Cutting planes from counting electrons and coupling spins: 9 electrons in 7 orbitals of SiF at 2.95 Å

SiF, with its nuclei 2.95 Å apart along z. We keep 9 electrons in 7 localized ROHF/cc-pVDZ orbitals of the doublet, and freeze the other 14. Filled in the mean field: 1 = σ(Si–F), 2 = px(F), 3 = py(F), 4 = s(Si). Half filled: 5 = px(Si). Empty: 6 = py(Si), 7 = σ*(Si–F).

H = Σ h_pq E_pq + ½ Σ (pq|rs)(E_pq E_rs − δ_qr E_ps), where E_pq = a_p†a_q + b_p†b_q, and a and b annihilate up and down electrons. Our bounds are for this finite model, defined by these rounded integrals, with h_pq = h_qp, (pq|rs) = (qp|rs) = (rs|pq) and all others zero. All energies are in millihartree.
h11 = −4409, h22 = −4673, h33 = −4666, h44 = −2476, h55 = −2131, h66 = −2137, h77 = −2615, h14 = −66, h17 = 809, h25 = 126, h36 = 171, h47 = −222
(11|11) = 709, (11|22) = 699, (11|33) = 698, (11|44) = 202, (11|55) = 197, (11|66) = 199, (11|77) = 314, (22|22) = 872, (22|33) = 785, (22|44) = 169, (22|55) = 170, (22|66) = 172, (22|77) = 284, (33|33) = 869, (33|44) = 170, (33|55) = 169, (33|66) = 173, (33|77) = 284, (44|44) = 428, (44|55) = 385, (44|66) = 379, (44|77) = 354, (55|55) = 381, (55|66) = 334, (55|77) = 317, (66|66) = 373, (66|77) = 315, (77|77) = 354
(12|12) = 40, (13|13) = 40, (14|14) = 8, (15|15) = 2, (16|16) = 2, (17|17) = 96, (23|23) = 43, (25|25) = 2, (27|27) = 7, (36|36) = 4, (37|37) = 7, (45|45) = 85, (46|46) = 82, (47|47) = 69, (56|56) = 21, (57|57) = 19, (67|67) = 19
(11|14) = 10, (11|17) = −184, (11|25) = −25, (11|36) = −34, (11|47) = 43, (22|14) = 7, (22|17) = −200, (22|25) = −36, (22|36) = −42, (22|47) = 37, (33|14) = 7, (33|17) = −199, (33|25) = −32, (33|36) = −48, (33|47) = 37, (44|14) = −5, (44|17) = 60, (44|25) = 8, (44|36) = 10, (44|47) = −9, (55|14) = −1, (55|17) = 48, (55|25) = 8, (55|36) = 8, (55|47) = 2, (66|17) = 47, (66|25) = 6, (66|36) = 10, (66|47) = 6, (77|14) = 6, (77|17) = 13, (77|47) = 17
(12|15) = −1, (12|27) = −16, (12|45) = 2, (12|57) = 3, (13|16) = −2, (13|37) = −15, (13|46) = 2, (13|67) = 3, (14|17) = 2, (14|47) = 22, (15|27) = 1, (15|45) = −1, (15|57) = 6, (16|37) = 2, (16|67) = 6, (17|25) = 13, (17|36) = 17, (17|47) = −3, (23|26) = −3, (23|35) = −2, (24|45) = 3, (24|57) = 1, (25|36) = 3, (26|56) = 1, (27|45) = 1, (27|57) = 1, (34|46) = 4, (34|67) = 1, (35|56) = 1, (36|47) = −1, (37|46) = 1, (37|67) = 1, (45|57) = 4, (46|67) = 6

How far can a lower bound on the energy E of the lowest doublet be raised by linear inequalities that can be derived by hand, with no new matrix conditions? The variational 2-RDM (two-electron reduced density matrix) lower bound, or bootstrap, is a semidefinite program. Its unknowns are the one- and two-body moments (expectation values), and it minimizes ⟨H⟩ under conditions that the true state meets. The moments that it finds, the minimizer, need not be those of any state. They can be taken real, and averaged over spin rotations and the changes of orbitals' signs that leave H unchanged. For an open shell, averaging over rotations makes the program smaller but the bound weaker. We start with the sum rules ⟨N⟩ = 9, ⟨E_pq N⟩ = 9⟨E_pq⟩ and ⟨S²⟩ = ¾, and with ⟨O†O⟩ ≥ 0 for every O that removes two electrons (the P condition), adds two (Q) or moves one (G). At each step we try several further conditions, and keep the cheapest that gains at least half as much as the best.

For orbital 1, say, n1 = E11, m1 = 2 − n1, q1 = n1 − 1, S1 is its spin, and z1, s1 and d1 project on zero, single and double occupation. A configuration lists the number of electrons in each orbital. The upper bound comes from a trial state, here the lowest doublet eigenvector, at −19359.442. Its main configurations, with their weights rounded down, are 2222010 87.0%, 1222011 4.1%, 0222012 3.2%, 2122110 1.7%, 2220210 1.5%, 1122111 0.74%. Numbers are computed in floating point unless they are called proved. Proved bounds are rounded outwards. Unproved energies and gains can be off by 1 in their last digit, as we round them so that they add up. Working uses the printed numbers, an expectation value given without working uses the unrounded moments, and a 0 may be a small number rounded.

Step 1. P, Q and G give −19370.832, which leaves a gap of 11.390. We show a few of the moments, rounded, in units of 10⁻⁴. We mostly pick ones that differ a lot from the trial state's, or that a test below depends on.
moment | meaning | trial state | minimizer
n5 | electrons in px(Si) | 627 | 3833
s6 | py(Si) singly occupied | 9966 | 7424
z4 | s(Si) empty | 233 | 503
S1·S5 | spin correlation of σ(Si–F) and px(Si) | 1 | −548
S1·S6 | spin correlation of σ(Si–F) and py(Si) | −215 | −689
S4·S6 | spin correlation of s(Si) and py(Si) | 2 | 221
E71 | an electron from σ(Si–F) to σ*(Si–F) | 1719 | 1592
Against the trial state, the minimizer changes the terms of H that move no electrons by +17.01. Among the others, it saves most on moving an electron from σ(Si–F) to σ*(Si–F) (−10.21), then a pair from s(Si) to py(Si) (−8.42), then a pair from s(Si) to σ*(Si–F) (−7.35).

To find the numbered tests, we scan thousands of simple inequalities at the minimizer, and pick a few that it breaks, favouring short ones with a large estimated gain. For contrast, we sometimes add one that it meets.

(1) The spin of py(Si) can couple to s(Si) only while that holds one electron, and S4·S6 is −¾ in a singlet and ¼ in a triplet. So S4·S6 ≤ ¼ s4.
⟨¼ s4 − S4·S6⟩ = ¼(46) − 221 = −209.5, which is impossible. The trial state gives 3.8.

(2) The spin of σ(Si–F) can't pair fully with px(Si), py(Si) and σ*(Si–F) at once. They have spin j ≤ 3/2, and its product with a spin ½ is at least −(j + 1)/2. So S1·(S5 + S6 + S7) ≥ −(5/4) s1.
⟨(5/4) s1 + S1·S5 + S1·S6 + S1·S7⟩ = (5/4)(705) + (−548) + (−689) + (−298) ≈ −654, which is impossible. The trial state gives 172. Mixing in 654/826 ≈ 79% of the trial state would repair it, so alone it can close at most that much of the gap.

(3) While s(Si) holds one electron, the other orbitals have spin 0 or 1, to make ½ in all. Then S4·S = ½(S² + S4² − (S − S4)²) is ¾ or −¼. So S4·S ≤ ¾ s4.
⟨S4·S⟩ = ⟨¾ s4 + S1·S4 + S2·S4 + S3·S4 + S4·S5 + S4·S6 + S4·S7⟩ = ¾(46) + (−68) + (−20) + (−8) + 142 + 221 + 53 = 354.5
⟨¾ s4 − S4·S⟩ = ¾(46) − 354.5 = −320, which is impossible. The trial state gives 13.7.

A triangle inequality says that the probabilities of an occupation pattern on three spin orbitals and of its opposite have a nonnegative sum.
A condition's cost is its number of Lagrange multipliers: one for an equation or inequality, and r(r + 1)/2 for each spin block with r rows, which makes 3724 for P, Q and G. Its gain is the rise in the bound when we add it and solve again.
condition | cost | gain
(1) alone | 1 | 1.556
(2) alone | 1 | 0.496
(3) alone | 1 | 2.064
(3) for every choice of orbitals | 7 | 2.266
(1) for every choice of orbitals | 42 | 3.217
all triangle inequalities | 728 | 2.558
We keep (3) alone, and the gap falls to 9.326.

Step 2.
moment | meaning | trial state | minimizer
n5 | electrons in px(Si) | 627 | 3278
q6 | excess electrons in py(Si) | 31 | −1969
z4 | s(Si) empty | 233 | 386
S4·S6 | spin correlation of s(Si) and py(Si) | 2 | 98
E71 | an electron from σ(Si–F) to σ*(Si–F) | 1719 | 1413

(4) W = S1·S4 − S4·S6 vanishes unless s(Si) has an unpaired electron. If only orbital 1 has one too, W ≥ −¾, and if only 6 has, W ≥ −¼. If both have, W is 0 in the quartet and ±½√3 in the doublets. So, rounding down, W ≥ −⅞ s4.
⟨⅞ s4 + S1·S4 − S4·S6⟩ = ⅞(65) + (−60) − 98 ≈ −101, which is impossible. The trial state gives 6.5.

(5) The spin of s(Si) can't pair fully with σ(Si–F), px(F) and py(F) at once. They have spin j ≤ 3/2. So S4·(S1 + S2 + S3) ≥ −(5/4) s4.
⟨(5/4) s4 + S1·S4 + S2·S4 + S3·S4⟩ = (5/4)(65) + (−60) + (−68) + (−37) ≈ −84, which is impossible. The trial state gives 18.2. So alone it can close at most 84/102.2 ≈ 82% of the gap.

(6) An odd number of electrons in px(F) and py(F) leaves a net spin. With Y = m2 + m3 − 1 and T = S2 + S3 + 2 S4, Y + 2Tz is odd, so its square is at least 1, and averaging over rotations gives 3Y² + 4T² ≥ 3.
⟨Y²⟩ = ⟨1 − m2 − m3 + 2 z2 + 2 z3 + 2 m2m3⟩ = 10000 − 552 − 262 + 2(1) + 2(1) + 2(3) = 9196
⟨T²⟩ = ⟨¾ s2 + ¾ s3 + 3 s4 + 2 S2·S3 + 4 S2·S4 + 4 S3·S4⟩ = ¾(549) + ¾(259) + 3(65) + 2(−1) + 4(−68) + 4(−37) = 379
⟨3Y² + 4T² − 3⟩ = 3(9196) + 4(379) − 30000 = −896, which is impossible. The trial state gives 302. So alone it can close at most 896/1198 ≈ 75% of the gap.

condition | cost | gain
(4) alone | 1 | 0.241
(5) alone | 1 | 0.708
(6) alone | 1 | 0.215
(1) for every choice of orbitals | 42 | 1.153
(6) for every choice of orbitals | 105 | 0.369
(4) for every choice of orbitals | 210 | 0.867
all triangle inequalities | 728 | 0.710
We keep (5) alone, and the gap falls to 8.618.

Step 3.
moment | meaning | trial state | minimizer
n5 | electrons in px(Si) | 627 | 3248
q6 | excess electrons in py(Si) | 31 | −1982
S1·S6 | spin correlation of σ(Si–F) and py(Si) | −215 | −666
S6·S7 | spin correlation of py(Si) and σ*(Si–F) | 109 | 264
E71 | an electron from σ(Si–F) to σ*(Si–F) | 1719 | 1438

(7) W = 2 S1·S6 + S1·S7 vanishes unless σ(Si–F) has an unpaired electron. If only orbital 6 has one too, W ≥ −3/2, and if only 7 has, W ≥ −¾. If both have, W is ¾ in the quartet and −¾ ± ½√3 in the doublets. So, rounding down, W ≥ −(13/8) s1.
⟨(13/8) s1 + 2 S1·S6 + S1·S7⟩ = (13/8)(673) + 2(−666) + (−322) ≈ −560, which is impossible. The trial state gives 159. So alone it can close at most 560/719 ≈ 78% of the gap.

(8) The spin of py(Si) can couple to σ*(Si–F) only while that holds one electron. So S6·S7 ≤ ¼ s7.
⟨¼ s7 − S6·S7⟩ = ¼(597) − 264 ≈ −115, which is impossible. The trial state gives 24. So alone it can close at most 115/139 ≈ 83% of the gap.

(9) Let F be the part of H on s(Si), px(Si) and py(Si), with the mean field of electrons outside (2 in orbital 1, 2 in orbital 2, 2 in orbital 3), which makes h44 = −1402, h55 = −1063, h66 = −1055, h45 = 0, h46 = 0 and h56 = 0.
Diagonalizing it for each number of electrons and spin that can occur there, and rounding down to eighths, shows that F is at least: (0, 0) 0, (1, ½) −1402, (2, 0) −2396.625, (2, 1) −2165, (3, ½) −2766.875, (3, 3/2) −2610, (4, 0) −2778.5, (4, 1) −2820, (5, ½) −2492, (6, 0) −1842.
With X = n4 + n5 + n6 − 3 and T = S4 + S5 + S6, it follows that F ≥ L = −2805.875 − 264 X + 145 X² + 52 T². This is a subsystem constraint.
As plain numbers, the minimizer has ⟨F⟩ = −2760.93, ⟨X⟩ = 0.046, ⟨X²⟩ = 0.0591 and ⟨T²⟩ = 0.9153, so ⟨F − L⟩ = −2760.93 + 2805.875 + 264(0.046) − 145(0.0591) − 52(0.9153) ≈ 0.92, so it holds. The trial state gives 4.64.

(10) X = m2 + m3 − q6, or 5 less the electrons in px(F), py(F) and py(Si), takes integer values, so X² ≥ X.
⟨X⟩ = ⟨m2 + m3 − q6⟩ = 518 + 259 − (−1982) = 2759
⟨X²⟩ = ⟨1 + m2 + m3 + 2 z2 + 2 z3 − s6 + 2 m2m3 − 2 m2q6 − 2 m3q6⟩ = 10000 + 518 + 259 + 2(1) + 2(1) − 7979 + 2(3) − 2(90) − 2(131) = 2366
⟨½X(X − 1)⟩ = ½(2366) − ½(2759) = −196.5, which is impossible. The trial state gives 2.3.

condition | cost | gain
(7) alone | 1 | 0.054
(8) alone | 1 | 0.133
(10) alone | 1 | 0.061
(10) for every choice of orbitals | 35 | 0.196
(8) for every choice of orbitals | 42 | 0.446
(1) for every choice of orbitals | 42 | 0.446
(7) for every choice of orbitals | 210 | 0.098
(4) for every choice of orbitals | 210 | 0.162
We keep (8) for every choice of orbitals, and the gap falls to 8.172.

Step 4.
moment | meaning | trial state | minimizer
n5 | electrons in px(Si) | 627 | 2890
m1n7 | holes in σ(Si–F) times electrons in σ*(Si–F) | 1918 | 2252
m4n5 | holes in s(Si) times electrons in px(Si) | 728 | 1336
S1·S6 | spin correlation of σ(Si–F) and py(Si) | −215 | −632
E71 | an electron from σ(Si–F) to σ*(Si–F) | 1719 | 1447
Against the trial state, the minimizer changes the terms of H that move no electrons by +16.92. Among the others, it saves most on moving an electron from σ(Si–F) to σ*(Si–F) (−12.35), then a pair from s(Si) to py(Si) (−4.87), then a pair from s(Si) to σ*(Si–F) (−4.07).

(11) An odd number of electrons in px(F) and s(Si) leaves a net spin. With Y = m2 + m4 − 2 n5 + 1 and T = S2 − S4, Y + 2Tz is odd, so 3Y² + 4T² ≥ 3.
⟨Y²⟩ = ⟨1 + 3 m2 + 3 m4 + 2 z2 + 2 z4 + 8 d5 + 2 m2m4 − 4 m2n5 − 4 m4n5⟩ = 10000 + 3(526) + 3(757) + 2(1) + 2(370) + 8(171) + 2(492) − 4(785) − 4(1336) = 8459
⟨T²⟩ = ⟨¾ s2 + ¾ s4 − 2 S2·S4⟩ = ¾(524) + ¾(17) − 2(−6) ≈ 418
⟨3Y² + 4T² − 3⟩ = 3(8459) + 4(418) − 30000 = −2951, which is impossible. The trial state gives 1563. So alone it can close at most 2951/4514 ≈ 65% of the gap.

(12) X = n7 − m1, the electrons in σ(Si–F) and σ*(Si–F) less 2, takes integer values, so X² ≥ X.
⟨X⟩ = ⟨n7 − m1⟩ = 1652 − 1362 = 290
⟨X²⟩ = ⟨m1 + n7 + 2 z1 + 2 d7 − 2 m1n7⟩ = 1362 + 1652 + 2(346) + 2(510) − 2(2252) = 222
⟨½X(X − 1)⟩ = ½(222) − ½(290) = −34, which is impossible. The trial state gives 59. So alone it can close at most 34/93 ≈ 37% of the gap.

(13) Let T = S1 + S2, the spin of σ(Si–F) and px(F), and R = S − T. They must couple to spin ½, so T·S = ½(S² + T² − R²) is 0 if T² = 0, and otherwise has these ranges: T² = ¾, −¼ to ¾; T² = 2, −½ to 1. So T² + 3 T·S ≥ 0.
⟨T²⟩ = ⟨¾ s1 + ¾ s2 + 2 S1·S2⟩ = ¾(669) + ¾(524) + 2(−8) ≈ 879
⟨T·R⟩ = ⟨S1·S3 + S1·S4 + S1·S5 + S1·S6 + S1·S7 + S2·S3 + S2·S4 + S2·S5 + S2·S6 + S2·S7⟩ = −7 + (−12) + (−287) + (−632) + (−314) + (−1) + (−6) + (−196) + (−175) + (−31) = −1661
With T·S = T² + T·R, ⟨T² + 3 T·S⟩ = ⟨4 T² + 3 T·R⟩ = 4(879) + 3(−1661) = −1467, which is impossible. The trial state gives 106.

condition | cost | gain
(11) alone | 1 | 0.082
(12) alone | 1 | 0.039
(13) alone | 1 | 0.449
(11), (12) and (13) | 3 | 0.472
(12) for every choice of orbitals | 21 | 0.150
(13) for every choice of orbitals | 21 | 0.705
(10) for every choice of orbitals | 35 | 0.215
(1) for every choice of orbitals | 42 | 0.000
(11) for every choice of orbitals | 105 | 0.393
The last addition has cut the gain of (1) for every choice of orbitals from 0.446 to 0.000. We keep (13) alone, and the gap falls to 7.723.

Step 5.
moment | meaning | trial state | minimizer
n5 | electrons in px(Si) | 627 | 2758
q6 | excess electrons in py(Si) | 31 | −1591
S3·S5 | spin correlation of py(F) and px(Si) | 0 | −233
S3·S6 | spin correlation of py(F) and py(Si) | 0 | −235
E71 | an electron from σ(Si–F) to σ*(Si–F) | 1719 | 1350

(14) The spin of py(F) can't pair fully with px(Si) and py(Si) at once. They have spin j ≤ 1. So S3·(S5 + S6) ≥ −s3.
⟨s3 + S3·S5 + S3·S6⟩ = 343 + (−233) + (−235) = −125, which is impossible. The trial state gives 34. So alone it can close at most 125/159 ≈ 79% of the gap.

(15) An odd number of electrons in px(F) leaves a net spin. With Y = m2 − 2 q6 − 1 and T = S2 + 2 S4, Y + 2Tz is odd, so 3Y² + 4T² ≥ 3.
⟨Y²⟩ = ⟨5 − m2 + 4 q6 + 2 z2 − 4 s6 − 4 m2q6⟩ = 50000 − 459 + 4(−1591) + 2(1) − 4(8364) − 4(191) = 8959
⟨T²⟩ = ⟨¾ s2 + 3 s4 + 4 S2·S4⟩ = ¾(456) + 3(15) + 4(−5) = 367
⟨3Y² + 4T² − 3⟩ = 3(8959) + 4(367) − 30000 = −1655, which is impossible. The trial state gives 1061. So alone it can close at most 1655/2716 ≈ 61% of the gap.

(16) While py(F) holds one electron, the other orbitals have spin 0 or 1, to make ½ in all. Then S3·S = ½(S² + S3² − (S − S3)²) is ¾ or −¼. So S3·S ≥ −¼ s3.
⟨S3·S⟩ = ⟨¾ s3 + S1·S3 + S2·S3 + S3·S4 + S3·S5 + S3·S6 + S3·S7⟩ = ¾(343) + (−15) + (−1) + (−6) + (−233) + (−235) + (−81) ≈ −314
⟨¼ s3 + S3·S⟩ = ¼(343) + (−314) ≈ −228, which is impossible. The trial state gives 33.

condition | cost | gain
(14) alone | 1 | 0.136
(15) alone | 1 | 0.037
(16) alone | 1 | 0.207
(14), (15) and (16) | 3 | 0.220
(16) for every choice of orbitals | 7 | 0.253
(10) for every choice of orbitals | 35 | 0.092
(14) for every choice of orbitals | 105 | 0.136
(11) for every choice of orbitals | 105 | 0.148
(15) for every choice of orbitals | 210 | 0.037
We keep (16) alone, and the gap falls to 7.516.

Erdahl's T1 condition is ⟨O†O + OO†⟩ ≥ 0 for any sum O of products of three annihilators. The three-body terms cancel. T2 is like T1, but for products of a creator followed by two annihilators. T2′ extends T2 by letting each of its two squares add its own single annihilators, on any of the same orbitals, to O.
These five additions cost 46, and close 34% of the gap. Leaving out each addition in turn would lose 0.000, 0.002, 0.114, 0.656 and 0.207. So (3) could now be dropped. For comparison, P, Q and G would leave 6.971 with all of T1 at a cost of 6958, or 0.660 with all of T2′ at a cost of 74781. On top of all of T2′, our inequalities would still gain 0.127, so it doesn't imply them all.

For the member of the multiplet with Sz = S, which S₊ annihilates, instead of the average over rotations, P, Q and G alone would cost 10675 and leave an energy gap of 4.667.

For the conditions that we kept, the Lagrange multipliers write H as a constant plus terms with nonnegative expectation values (a sum-of-squares certificate, too long to print). Rounding them and the trial state, checking in exact arithmetic and rounding the result outwards proves −19366.958 ≤ E ≤ −19359.442.
Evaluating the certificate in the trial state shows where the remaining gap is, rounded so as to add up: 0.328 in P, 2.832 in Q, 3.997 in G, 0.011 in (5), 0.197 in (8) for every choice of orbitals, 0.090 in (13) and 0.061 in (16). The other condition has under 0.001.